What an optimal T2′ certificate looks like

Example 1: the vinoxy radical, in 6-31G

The vinoxy radical (C₂H₃O, SMILES [CH2]C=O, with its heavy atoms numbered from the left). Its nuclei are fixed at these points, in Å:
C1 0.169 −1.163 0
C2 −0.394 0.13 0
O 0.257 1.169 0
H4 1.24 −1.277 0
H5 −0.449 −2.043 0
H6 −1.498 0.169 0
We keep 17 electrons in 30 localized ROHF/6-31G orbitals of the doublet, and freeze 6 core electrons. Filled in Hartree–Fock: 1 = σ(C1–C2), 2 = σ(C1–H4), 3 = σ(C1–H5), 4 = σ(C2–O), 5 = πz(C2–O), 6 = σ(C2–H6), 7 = sp(O), 8 = p(O). Half filled: 9 = pz(C1) − pz(O). Empty: 10 = σ*(C1–C2), 11 = πz*(C1–C2–O), 12 = σ*(C1–H4), 13 = σ*(C1–H5), 14 = σ*(C2–O), 15 = σ*(C2–H6). Outer (empty, and beyond the valence shells): 16–19 = s, px, py, pz on C1; 20–23 = s, px, py, pz on C2; 24–27 = s, px, py, pz on O; 28 = s on H4; 29 = s on H5; 30 = s on H6.

H is the Hamiltonian in these orbitals, defined by its integrals rounded to doubles, and E₀ is its lowest doublet energy, in this finite basis and not the continuum. Energies are in millihartree, measured from the Hartree–Fock energy, rounded to −152.21687 hartree. Hartree–Fock means the solution that our iterations reach, which need not be the lowest. Bounds are proved, rounding errors included, and other numbers are only computed. The bounds are rounded outwards, and the windows between them come from the printed numbers. A solve can stop short of its optimum, usually by under 0.1 millihartree, so two solves of the same program can differ slightly.

A lower bound L comes from a semidefinite program that writes H − L as a sum of squares, plus terms that vanish at this electron number and spin. The P, Q and G conditions supply the squares O†O in which O is a sum of terms a_p a_q (P), of terms a†_p a†_q (Q), or of terms a†_p a_q and a constant (G). The T2′ condition supplies (C + u)†(C + u) + (C + v)(C + v)†, whose three-body parts cancel. Here C is a sum of cubic terms a†_p a_q a_r, and u and v are sums of single annihilators. We take the state with S_z = S, and use the terms of T2′ that change S_z by ½. The dual program minimizes the energy over one- and two-electron density matrices that give the vanishing terms a zero mean and no allowed square a negative one. No real state need have these relaxed density matrices. A square's mean is a quadratic form in its coefficients, so each condition says that this form's matrix has no negative eigenvalue. To write it, we normal-order the terms with respect to Hartree–Fock, and count distinct products of spin-orbital operators as orthonormal.

An upper bound comes from a trial state, for which we try two or more choices of orbitals and starting point, suggested by a rough solve with T2′, and keep the most promising. Apart from the bound, we compute the state's second-order perturbation correction, from a random sample of its terms if there are too many to sum. After the rough solve, each solve starts near the trial state's density matrices or from an earlier solution, so a relaxed value that hardly affects the lower bound can stay too close to the trial state's.

A selected-CI trial state of about 1 million determinants in localized orbitals gives E₀ ≤ −314.5, and second-order perturbation theory would lower its energy by 5.0. P, Q and G give E₀ ≥ −415.6, so the window between the bounds is 101.1 wide. Adding T2′ gives E₀ ≥ −322.6, a window of 8.1.

Where the energy is. The pair energy of two occupied orbitals is the mean of the terms of H that move an electron from each into the empty orbitals.
pair (a selection) | in the trial state | relaxed, with P, Q and G | relaxed, with T2′ too
1,1: σ(C1–C2), σ(C1–C2) | −12.3 | −18.9 | −12.7
2,2: σ(C1–H4), σ(C1–H4) | −17.8 | −23.3 | −18.3
4,4: σ(C2–O), σ(C2–O) | −12.5 | −17.9 | −12.9
4,5: σ(C2–O), πz(C2–O) | −20.5 | −24.3 | −20.9
4,8: σ(C2–O), p(O) | −13.1 | −16.1 | −13.7
5,5: πz(C2–O), πz(C2–O) | −19.5 | −21.8 | −19.5
5,7: πz(C2–O), sp(O) | −11.5 | −14.7 | −11.9
5,8: πz(C2–O), p(O) | −14.5 | −16.8 | −15.0
6,6: σ(C2–H6), σ(C2–H6) | −19.0 | −25.5 | −19.4
7,8: sp(O), p(O) | −12.9 | −16.1 | −13.5

Where the slack is. The certificate isn't unique, since a conserved quantity such as N̂ times an annihilator can be moved between C and u and v. We move all of those out of C, which makes its coefficients traceless. A block's weight is the sum of its squared coefficients, its rank counts its orthogonal squares that weigh over 1 millihartree, and its slack is the mean of its squares in the trial state. The slacks add up to the window, apart from rounding. With T2′, the ranks can depend on how many squares our solver starts with, and need not be what the optimum requires. With P, Q and G alone:
block | rank | weight | slack
same-spin P | 346 | 21000 | 7.04
opposite-spin P | 412 | 27000 | 12.12
same-spin Q | 11 | 280 | 0.94
opposite-spin Q | 30 | 2500 | 7.44
spin-conserving G | 314 | 41000 | 61.35
spin-flip G | 224 | 11000 | 12.13
With T2′:
block | rank | weight | slack
same-spin P | 132 | 3100 | 0.01
opposite-spin P | 163 | 8600 | 0.11
same-spin Q | 0 | under 1 | 0.00
opposite-spin Q | 4 | 380 | 0.06
spin-conserving G | 33 | 2900 | 1.12
spin-flip G | 24 | 220 | 0.01
T2′ | 65 | 45000 | 6.71

Dressed annihilators. The Hartree–Fock state is annihilated by a_s if s is empty and by a†_s if s is filled. So call a_s the leading term of s, in u if s is empty and in v if it is filled. Let Z be the Gram matrix of the T2′ squares' coefficients, and let W be its block on the leading terms. Column s of Z W⁻¹ defines a square τ_s with the coefficient 1 on the leading term of s and 0 on the other leading terms. Here W is nearly singular, so in forming the τ_s we don't count the leading terms of 8↓ and 9↓. With no repulsion, W could be f − μ on the empty orbitals and μ − f on the filled ones, for the Fock matrix f and a Fermi level μ. The table compares them, for the valence orbitals and one outer orbital of each type. It then gives, in thousandths, the trial state's mean of the leading term's square alone (n_s or 1 − n_s, for one spin), its mean of τ_s, and the mean of τ_s at the relaxed density matrices of P, Q and G, where a negative value is a violation. We start the solver with each W_ss near |f_ss − μ|. We stop it once the bound has settled, so a W_ss that hardly affects the bound can still be well off its optimal value.
orbital (a selection) | f_ss | W_ss | leading term alone | τ_s | τ_s, relaxed
1↑ σ(C1–C2) | −888 | 548 | 12.4 | 0.47 | −10.0
1↓ σ(C1–C2) | −847 | 409 | 14.2 | 0.58 | −13.4
2↑ σ(C1–H4) | −735 | 448 | 12.7 | 0.39 | −7.2
2↓ σ(C1–H4) | −700 | 312 | 15.0 | 0.49 | −8.7
3↑ σ(C1–H5) | −746 | 457 | 12.7 | 0.39 | −7.1
3↓ σ(C1–H5) | −710 | 321 | 14.9 | 0.48 | −8.9
4↑ σ(C2–O) | −1203 | 821 | 11.9 | 0.33 | −5.5
4↓ σ(C2–O) | −1196 | 711 | 11.7 | 0.37 | −6.5
5↑ πz(C2–O) | −561 | 288 | 33.5 | 0.68 | −10.5
5↓ πz(C2–O) | −504 | 149 | 68.6 | 1.37 | −24.5
6↑ σ(C2–H6) | −727 | 426 | 14.5 | 0.49 | −8.6
6↓ σ(C2–H6) | −725 | 319 | 14.1 | 0.52 | −10.0
7↑ sp(O) | −849 | 493 | 8.5 | 0.42 | −5.3
7↓ sp(O) | −833 | 361 | 8.9 | 0.51 | −5.8
8↑ p(O) | −502 | 188 | 12.4 | 0.77 | 1.2
8↓ p(O) | −496 | 50 | 12.7 | – | –
9↑ pz(C1) − pz(O) | −408 | 150 | 30.7 | 1.05 | −8.5
9↓ pz(C1) − pz(O) | 71 | 12 | 37.5 | – | –
10↑ σ*(C1–C2) | 709 | 514 | 12.9 | 0.39 | −10.0
10↓ σ*(C1–C2) | 733 | 643 | 12.0 | 0.33 | −8.4
11↑ πz*(C1–C2–O) | 218 | 74 | 50.1 | 1.75 | −24.3
11↓ πz*(C1–C2–O) | 292 | 199 | 32.0 | 0.56 | −11.5
12↑ σ*(C1–H4) | 619 | 453 | 11.0 | 0.28 | −3.9
12↓ σ*(C1–H4) | 640 | 561 | 10.5 | 0.22 | −3.0
13↑ σ*(C1–H5) | 612 | 450 | 11.2 | 0.30 | −4.1
13↓ σ*(C1–H5) | 634 | 558 | 10.6 | 0.24 | −3.1
14↑ σ*(C2–O) | 796 | 564 | 13.1 | 0.37 | −7.6
14↓ σ*(C2–O) | 801 | 671 | 12.5 | 0.33 | −7.6
15↑ σ*(C2–H6) | 604 | 443 | 12.8 | 0.35 | −6.2
15↓ σ*(C2–H6) | 605 | 542 | 13.0 | 0.33 | −6.6
16↑ outer s(C1) | 1040 | 906 | 1.4 | 0.09 | −0.6
17↑ outer px(C1) | 981 | 838 | 1.5 | 0.10 | −0.5
24↑ outer s(O) | 1888 | 1634 | 3.4 | 0.09 | −0.8
25↑ outer px(O) | 1317 | 1085 | 5.7 | 0.14 | −0.7
28↑ outer s(H4) | 841 | 710 | 1.2 | 0.08 | 0.0

Off the diagonal, for spin up:
orbitals (a selection) | f_st | W_st
4,7 (occupied) | −314 | 273
1,2 (occupied) | −122 | 105
1,6 (occupied) | −118 | 103
1,3 (occupied) | −116 | 100
12,28 (empty) | 399 | 333
13,29 (empty) | 398 | 331
15,30 (empty) | 388 | 324
10,18 (empty) | −189 | −154

Double excitations. If the state has the amplitude t on the excitation i↑ j↓ → a↑ b↓, then to first order τ_a needs the term −t a†_b↓ a_j↓ a_i↑ and τ_i the term t a†_j↓ a_b↓ a_a↑, in order to vanish on it. First-order perturbation theory with the diagonal of f gives t = −(ai|bj)/Δ, where Δ = f_aa + f_bb − f_ii − f_jj. The trial state's counterpart is ⟨a†_a↑ a†_b↓ a_j↓ a_i↑⟩.
i,j → a,b (a selection) | (ai|bj) | Δ | first-order t | trial state | coefficient in τ_a | in τ_i
1,1 → 10,10: σ(C1–C2), σ(C1–C2) → σ*(C1–C2), σ*(C1–C2) | 149 | 3177 | −0.047 | −0.058 | 0.058 | −0.054
3,3 → 13,13: σ(C1–H5), σ(C1–H5) → σ*(C1–H5), σ*(C1–H5) | 158 | 2702 | −0.058 | −0.080 | 0.076 | −0.064
3,3 → 29,29: σ(C1–H5), σ(C1–H5) → outer s(H5), outer s(H5) | 72 | 3104 | −0.023 | −0.025 | 0.024 | −0.020
4,4 → 14,14: σ(C2–O), σ(C2–O) → σ*(C2–O), σ*(C2–O) | 178 | 3996 | −0.045 | −0.051 | 0.048 | −0.054
4,5 → 14,9: σ(C2–O), πz(C2–O) → σ*(C2–O), [pz(C1) − pz(O)] | 61 | 2574 | −0.024 | −0.026 | 0.023 | −0.031
4,5 → 14,11: σ(C2–O), πz(C2–O) → σ*(C2–O), πz*(C1–C2–O) | −117 | 2795 | 0.042 | 0.044 | −0.044 | 0.049
5,4 → 11,14: πz(C2–O), σ(C2–O) → πz*(C1–C2–O), σ*(C2–O) | −117 | 2776 | 0.042 | 0.038 | −0.051 | 0.045
5,5 → 11,9: πz(C2–O), πz(C2–O) → πz*(C1–C2–O), [pz(C1) − pz(O)] | −64 | 1354 | 0.047 | 0.062 | −0.039 | 0.082
5,5 → 11,11: πz(C2–O), πz(C2–O) → πz*(C1–C2–O), πz*(C1–C2–O) | 134 | 1575 | −0.085 | −0.113 | 0.129 | −0.113
6,6 → 15,15: σ(C2–H6), σ(C2–H6) → σ*(C2–H6), σ*(C2–H6) | 159 | 2661 | −0.060 | −0.082 | 0.071 | −0.077
6,6 → 30,30: σ(C2–H6), σ(C2–H6) → outer s(H6), outer s(H6) | 73 | 3116 | −0.023 | −0.026 | 0.022 | −0.021
8,8 → 25,25: p(O), p(O) → outer px(O), outer px(O) | 105 | 3634 | −0.029 | −0.032 | 0.033 | −0.021
9,1 → 11,10: [pz(C1) − pz(O)], σ(C1–C2) → πz*(C1–C2–O), σ*(C1–C2) | 63 | 2206 | −0.029 | −0.035 | 0.044 | −0.038
9,2 → 12,9: [pz(C1) − pz(O)], σ(C1–H4) → σ*(C1–H4), [pz(C1) − pz(O)] | 24 | 1798 | −0.013 | −0.029 | 0.030 | −0.030
9,3 → 13,9: [pz(C1) − pz(O)], σ(C1–H5) → σ*(C1–H5), [pz(C1) − pz(O)] | 24 | 1801 | −0.013 | −0.030 | 0.030 | −0.030
9,3 → 19,13: [pz(C1) − pz(O)], σ(C1–H5) → outer pz(C1), σ*(C1–H5) | −59 | 2482 | 0.024 | 0.025 | −0.027 | 0.017
9,5 → 11,9: [pz(C1) − pz(O)], πz(C2–O) → πz*(C1–C2–O), [pz(C1) − pz(O)] | 49 | 1201 | −0.041 | −0.107 | 0.066 | −0.063

Other terms. These are the largest coefficients of a†_p↓ a_q↓ a_r↑ in some of the τ_s for spin up. Before each we give the integral (sr|pq), to which its product with a†_s contributes.

τ_11, led by πz*(C1–C2–O):
p,q,r | (sr|pq) | coefficient
5,11,5: πz(C2–O), πz*(C1–C2–O), πz(C2–O) | 134 | 0.33
11,11,11: πz*(C1–C2–O), πz*(C1–C2–O), πz*(C1–C2–O) | 515 | 0.31
7,11,7: sp(O), πz*(C1–C2–O), sp(O) | 43 | 0.26
9,9,9: [pz(C1) − pz(O)], [pz(C1) − pz(O)], [pz(C1) − pz(O)] | 73 | 0.26
15,11,15: σ*(C2–H6), πz*(C1–C2–O), σ*(C2–H6) | 22 | 0.25
23,11,23: outer pz(C2), πz*(C1–C2–O), outer pz(C2) | 69 | 0.25
14,11,14: σ*(C2–O), πz*(C1–C2–O), σ*(C2–O) | 39 | 0.25
4,11,4: σ(C2–O), πz*(C1–C2–O), σ(C2–O) | 23 | 0.24

τ_15, led by σ*(C2–H6):
p,q,r | (sr|pq) | coefficient
6,6,15: σ(C2–H6), σ(C2–H6), σ*(C2–H6) | 639 | 0.12
21,15,15: outer px(C2), σ*(C2–H6), σ*(C2–H6) | 47 | 0.09
15,6,30: σ*(C2–H6), σ(C2–H6), outer s(H6) | −28 | 0.08
30,30,15: outer s(H6), outer s(H6), σ*(C2–H6) | 482 | 0.08
15,6,6: σ*(C2–H6), σ(C2–H6), σ(C2–H6) | 159 | 0.07
7,7,8: sp(O), sp(O), p(O) | 82 | 0.07
30,30,6: outer s(H6), outer s(H6), σ(C2–H6) | −107 | −0.06
6,6,8: σ(C2–H6), σ(C2–H6), p(O) | −40 | −0.06

How the squares rebuild H. The term a†_s↑ a†_p↓ a_q↓ a_r↑ has the coefficient (sr|pq) in H. The T2′ squares supply it through products of a cubic term with a single operator from u or v, which can carry any of the four indices, and through products of two cubic terms. Up to rounding, the parts in each row add up to the integral.
integral (a selection) | value | single s | single r | single p | single q | two cubic terms | P | Q and G
(1,10|9,11) | 63 | 16 | 19 | 0 | 10 | 8 | 0 | 9
(4,8|4,8) | 67 | 8 | 6 | 7 | 3 | 4 | 0 | 39
(4,14|4,14) | 178 | 40 | 31 | 34 | 36 | 0 | 1 | 35
(4,14|5,9) | 61 | 21 | 13 | 5 | −2 | 8 | 0 | 15
(5,9|5,11) | −64 | −16 | 1 | −11 | −11 | −18 | 0 | −9
(6,15|6,15) | 159 | 31 | 34 | 22 | 43 | −3 | 16 | 15
(7,8|7,8) | 110 | 20 | 9 | 18 | 4 | 1 | 0 | 59
(7,8|24,25) | 68 | 24 | 13 | 4 | 18 | 9 | 0 | 0
(9,11|9,11) | 73 | 13 | 10 | 0 | 22 | 20 | 3 | 7
(9,19|9,19) | 87 | 3 | 30 | 0 | 33 | 4 | 7 | 10
(12,28|12,28) | 84 | −5 | −7 | −3 | −7 | −4 | 109 | 1
(20,23|20,23) | 87 | 1 | −1 | 2 | 1 | 9 | 74 | 1

Example 2: the vinoxy radical with its C1–H5 bond stretched to 1.20 Å, in 6-31G

The definitions and methods carry over from above, with every symbol now referring to this example.

The vinoxy radical (C₂H₃O, SMILES [CH2]C=O, with its heavy atoms numbered from the left), with its C1–H5 bond stretched from 1.07 to 1.20 Å. Its nuclei are fixed at these points, in Å:
C1 0.172 −1.159 0
C2 −0.391 0.134 0
O 0.26 1.174 0
H4 1.243 −1.273 0
H5 −0.518 −2.141 0
H6 −1.495 0.173 0
We keep 17 electrons in 30 localized ROHF/6-31G orbitals of the doublet, and freeze 6 core electrons. Filled in Hartree–Fock: 1 = σ(C1–C2), 2 = σ(C1–H4), 3 = σ(C1–H5), 4 = σ(C2–O), 5 = πz(C2–O), 6 = σ(C2–H6), 7 = sp(O), 8 = p(O). Half filled: 9 = pz(C1) − pz(O). Empty: 10 = σ*(C1–C2), 11 = πz*(C1–C2–O), 12 = σ*(C1–H4), 13 = σ*(C1–H5), 14 = σ*(C2–O), 15 = σ*(C2–H6). Outer (empty, and beyond the valence shells): 16–19 = s, px, py, pz on C1; 20–23 = s, px, py, pz on C2; 24–27 = s, px, py, pz on O; 28 = s on H4; 29 = s on H5; 30 = s on H6.

Energies are in millihartree, measured from the Hartree–Fock energy, rounded to −152.20716 hartree.

A selected-CI trial state of about 1 million determinants in localized orbitals gives E₀ ≤ −318.4, and second-order perturbation theory would lower its energy by 5.1. P, Q and G give E₀ ≥ −420.9, so the window between the bounds is 102.5 wide. Adding T2′ gives E₀ ≥ −326.8, a window of 8.4.

Where the energy is.
pair (a selection) | in the trial state | relaxed, with P, Q and G | relaxed, with T2′ too
1,1: σ(C1–C2), σ(C1–C2) | −12.2 | −19.0 | −12.7
2,2: σ(C1–H4), σ(C1–H4) | −17.7 | −23.4 | −18.2
3,3: σ(C1–H5), σ(C1–H5) | −20.5 | −25.9 | −20.9
4,4: σ(C2–O), σ(C2–O) | −12.5 | −17.9 | −12.9
4,5: σ(C2–O), πz(C2–O) | −20.5 | −24.3 | −20.9
4,8: σ(C2–O), p(O) | −13.1 | −16.2 | −13.7
5,5: πz(C2–O), πz(C2–O) | −19.4 | −21.8 | −19.5
5,7: πz(C2–O), sp(O) | −11.4 | −14.7 | −11.9
5,8: πz(C2–O), p(O) | −14.5 | −16.8 | −15.0
6,6: σ(C2–H6), σ(C2–H6) | −18.9 | −25.5 | −19.4
7,7: sp(O), sp(O) | −9.5 | −14.4 | −9.9
7,8: sp(O), p(O) | −12.9 | −16.1 | −13.5

Where the slack is. With P, Q and G alone:
block | rank | weight | slack
same-spin P | 346 | 21000 | 6.99
opposite-spin P | 410 | 27000 | 12.26
same-spin Q | 11 | 280 | 0.94
opposite-spin Q | 30 | 2500 | 7.55
spin-conserving G | 314 | 41000 | 62.39
spin-flip G | 224 | 11000 | 12.33
With T2′:
block | rank | weight | slack
same-spin P | 131 | 3000 | 0.01
opposite-spin P | 163 | 8300 | 0.11
same-spin Q | 0 | under 1 | 0.00
opposite-spin Q | 4 | 370 | 0.07
spin-conserving G | 33 | 2800 | 1.16
spin-flip G | 23 | 210 | 0.01
T2′ | 67 | 45000 | 6.95

Dressed annihilators. Here W is nearly singular, so in forming the τ_s we don't count the leading terms of 8↓ and 9↓.
orbital (a selection) | f_ss | W_ss | leading term alone | τ_s | τ_s, relaxed
1↑ σ(C1–C2) | −893 | 549 | 12.4 | 0.49 | −10.3
1↓ σ(C1–C2) | −851 | 412 | 14.3 | 0.60 | −13.7
2↑ σ(C1–H4) | −743 | 451 | 12.7 | 0.41 | −7.5
2↓ σ(C1–H4) | −707 | 317 | 15.1 | 0.51 | −9.1
3↑ σ(C1–H5) | −691 | 411 | 16.5 | 0.44 | −8.2
3↓ σ(C1–H5) | −658 | 279 | 19.3 | 0.57 | −10.1
4↑ σ(C2–O) | −1202 | 818 | 12.0 | 0.34 | −5.6
4↓ σ(C2–O) | −1196 | 710 | 11.7 | 0.39 | −6.6
5↑ πz(C2–O) | −562 | 285 | 33.4 | 0.70 | −10.6
5↓ πz(C2–O) | −505 | 149 | 68.7 | 1.41 | −25.0
6↑ σ(C2–H6) | −728 | 424 | 14.5 | 0.51 | −8.7
6↓ σ(C2–H6) | −726 | 318 | 14.1 | 0.54 | −10.0
7↑ sp(O) | −851 | 491 | 8.5 | 0.43 | −5.4
7↓ sp(O) | −835 | 361 | 8.9 | 0.53 | −5.9
8↑ p(O) | −503 | 186 | 12.5 | 0.82 | 1.0
8↓ p(O) | −497 | 50 | 12.9 | – | –
9↑ pz(C1) − pz(O) | −409 | 146 | 31.6 | 1.11 | −8.8
9↓ pz(C1) − pz(O) | 70 | 12 | 38.1 | – | –
10↑ σ*(C1–C2) | 707 | 516 | 12.9 | 0.41 | −10.2
10↓ σ*(C1–C2) | 731 | 641 | 12.1 | 0.34 | −8.6
11↑ πz*(C1–C2–O) | 217 | 76 | 50.3 | 1.79 | −25.2
11↓ πz*(C1–C2–O) | 291 | 199 | 32.0 | 0.59 | −11.9
12↑ σ*(C1–H4) | 616 | 454 | 11.0 | 0.29 | −4.0
12↓ σ*(C1–H4) | 638 | 560 | 10.6 | 0.23 | −3.1
13↑ σ*(C1–H5) | 481 | 331 | 15.8 | 0.41 | −5.1
13↓ σ*(C1–H5) | 502 | 439 | 14.8 | 0.31 | −4.1
14↑ σ*(C2–O) | 793 | 565 | 13.1 | 0.38 | −7.7
14↓ σ*(C2–O) | 799 | 669 | 12.5 | 0.34 | −7.6
15↑ σ*(C2–H6) | 602 | 446 | 12.8 | 0.36 | −6.3
15↓ σ*(C2–H6) | 603 | 541 | 13.0 | 0.35 | −6.6
16↑ outer s(C1) | 1046 | 910 | 1.4 | 0.09 | −0.6
17↑ outer px(C1) | 982 | 841 | 1.5 | 0.10 | −0.5
24↑ outer s(O) | 1887 | 1639 | 3.4 | 0.10 | −0.8
25↑ outer px(O) | 1316 | 1088 | 5.7 | 0.14 | −0.7
28↑ outer s(H4) | 840 | 713 | 1.2 | 0.08 | 0.0

Off the diagonal, for spin up:
orbitals (a selection) | f_st | W_st
4,7 (occupied) | −314 | 273
1,2 (occupied) | −127 | 109
1,6 (occupied) | −118 | 104
1,3 (occupied) | −109 | 92
12,28 (empty) | 399 | 333
15,30 (empty) | 388 | 324
13,29 (empty) | 337 | 275
10,18 (empty) | −187 | −152

Double excitations.
i,j → a,b (a selection) | (ai|bj) | Δ | first-order t | trial state | coefficient in τ_a | in τ_i
1,1 → 10,10: σ(C1–C2), σ(C1–C2) → σ*(C1–C2), σ*(C1–C2) | 149 | 3182 | −0.047 | −0.058 | 0.058 | −0.054
2,2 → 12,12: σ(C1–H4), σ(C1–H4) → σ*(C1–H4), σ*(C1–H4) | 157 | 2704 | −0.058 | −0.079 | 0.076 | −0.063
3,3 → 13,13: σ(C1–H5), σ(C1–H5) → σ*(C1–H5), σ*(C1–H5) | 160 | 2332 | −0.069 | −0.098 | 0.093 | −0.082
4,4 → 14,14: σ(C2–O), σ(C2–O) → σ*(C2–O), σ*(C2–O) | 178 | 3990 | −0.045 | −0.052 | 0.048 | −0.054
4,5 → 14,11: σ(C2–O), πz(C2–O) → σ*(C2–O), πz*(C1–C2–O) | −117 | 2791 | 0.042 | 0.044 | −0.044 | 0.049
5,4 → 11,14: πz(C2–O), σ(C2–O) → πz*(C1–C2–O), σ*(C2–O) | −117 | 2774 | 0.042 | 0.038 | −0.050 | 0.045
5,5 → 11,9: πz(C2–O), πz(C2–O) → πz*(C1–C2–O), [pz(C1) − pz(O)] | −64 | 1354 | 0.047 | 0.062 | −0.039 | 0.083
5,5 → 11,11: πz(C2–O), πz(C2–O) → πz*(C1–C2–O), πz*(C1–C2–O) | 134 | 1575 | −0.085 | −0.112 | 0.127 | −0.113
6,6 → 15,15: σ(C2–H6), σ(C2–H6) → σ*(C2–H6), σ*(C2–H6) | 159 | 2659 | −0.060 | −0.082 | 0.071 | −0.076
8,8 → 25,25: p(O), p(O) → outer px(O), outer px(O) | 105 | 3634 | −0.029 | −0.032 | 0.033 | −0.021
9,1 → 11,10: [pz(C1) − pz(O)], σ(C1–C2) → πz*(C1–C2–O), σ*(C1–C2) | 64 | 2208 | −0.029 | −0.035 | 0.045 | −0.038
9,2 → 12,9: [pz(C1) − pz(O)], σ(C1–H4) → σ*(C1–H4), [pz(C1) − pz(O)] | 24 | 1802 | −0.013 | −0.030 | 0.030 | −0.030
9,3 → 13,9: [pz(C1) − pz(O)], σ(C1–H5) → σ*(C1–H5), [pz(C1) − pz(O)] | 23 | 1618 | −0.014 | −0.036 | 0.037 | −0.037
9,3 → 19,13: [pz(C1) − pz(O)], σ(C1–H5) → outer pz(C1), σ*(C1–H5) | −59 | 2296 | 0.026 | 0.026 | −0.028 | 0.018
9,5 → 11,9: [pz(C1) − pz(O)], πz(C2–O) → πz*(C1–C2–O), [pz(C1) − pz(O)] | 49 | 1201 | −0.041 | −0.107 | 0.066 | −0.064

Other terms.

τ_1, led by σ(C1–C2):
p,q,r | (sr|pq) | coefficient
12,12,10: σ*(C1–H4), σ*(C1–H4), σ*(C1–C2) | 92 | −0.08
13,13,10: σ*(C1–H5), σ*(C1–H5), σ*(C1–C2) | 90 | −0.08
10,10,1: σ*(C1–C2), σ*(C1–C2), σ(C1–C2) | 660 | −0.08
2,2,10: σ(C1–H4), σ(C1–H4), σ*(C1–C2) | 90 | −0.07
1,1,1: σ(C1–C2), σ(C1–C2), σ(C1–C2) | 737 | −0.07
18,18,10: outer py(C1), outer py(C1), σ*(C1–C2) | 65 | −0.07
3,3,10: σ(C1–H5), σ(C1–H5), σ*(C1–C2) | 84 | −0.07
16,10,10: outer s(C1), σ*(C1–C2), σ*(C1–C2) | −26 | 0.07

τ_3, led by σ(C1–H5):
p,q,r | (sr|pq) | coefficient
29,13,29: outer s(H5), σ*(C1–H5), outer s(H5) | −74 | 0.21
29,29,3: outer s(H5), outer s(H5), σ(C1–H5) | 479 | −0.21
29,29,13: outer s(H5), outer s(H5), σ*(C1–H5) | −118 | 0.20
13,13,3: σ*(C1–H5), σ*(C1–H5), σ(C1–H5) | 615 | −0.17
29,13,13: outer s(H5), σ*(C1–H5), σ*(C1–H5) | −40 | 0.13
3,3,3: σ(C1–H5), σ(C1–H5), σ(C1–H5) | 648 | −0.13
13,13,13: σ*(C1–H5), σ*(C1–H5), σ*(C1–H5) | −12 | 0.11
13,3,13: σ*(C1–H5), σ(C1–H5), σ*(C1–H5) | 160 | −0.11

τ_9, led by pz(C1) − pz(O):
p,q,r | (sr|pq) | coefficient
19,9,19: outer pz(C1), [pz(C1) − pz(O)], outer pz(C1) | 87 | −0.25
19,19,9: outer pz(C1), outer pz(C1), [pz(C1) − pz(O)] | 441 | −0.23
7,7,11: sp(O), sp(O), πz*(C1–C2–O) | −124 | 0.23
13,13,11: σ*(C1–H5), σ*(C1–H5), πz*(C1–C2–O) | 89 | −0.22
12,12,11: σ*(C1–H4), σ*(C1–H4), πz*(C1–C2–O) | 89 | −0.21
2,2,11: σ(C1–H4), σ(C1–H4), πz*(C1–C2–O) | 94 | −0.21
3,3,11: σ(C1–H5), σ(C1–H5), πz*(C1–C2–O) | 91 | −0.21
9,9,9: [pz(C1) − pz(O)], [pz(C1) − pz(O)], [pz(C1) − pz(O)] | 479 | −0.21

How the squares rebuild H.
integral (a selection) | value | single s | single r | single p | single q | two cubic terms | P | Q and G
(3,13|3,13) | 160 | 33 | 33 | 23 | 42 | −1 | 15 | 15
(4,14|4,14) | 178 | 40 | 31 | 35 | 36 | 0 | 1 | 35
(7,8|7,8) | 111 | 20 | 9 | 18 | 4 | 1 | 0 | 59
(7,8|24,25) | 68 | 24 | 13 | 4 | 18 | 8 | 0 | 0
(9,11|9,11) | 74 | 13 | 10 | 0 | 22 | 20 | 3 | 7
(9,19|9,19) | 87 | 3 | 31 | 0 | 33 | 3 | 6 | 10
(13,29|13,29) | 85 | −3 | 3 | −2 | 1 | −4 | 90 | 0
(20,23|20,23) | 87 | 1 | −1 | 2 | 1 | 9 | 74 | 1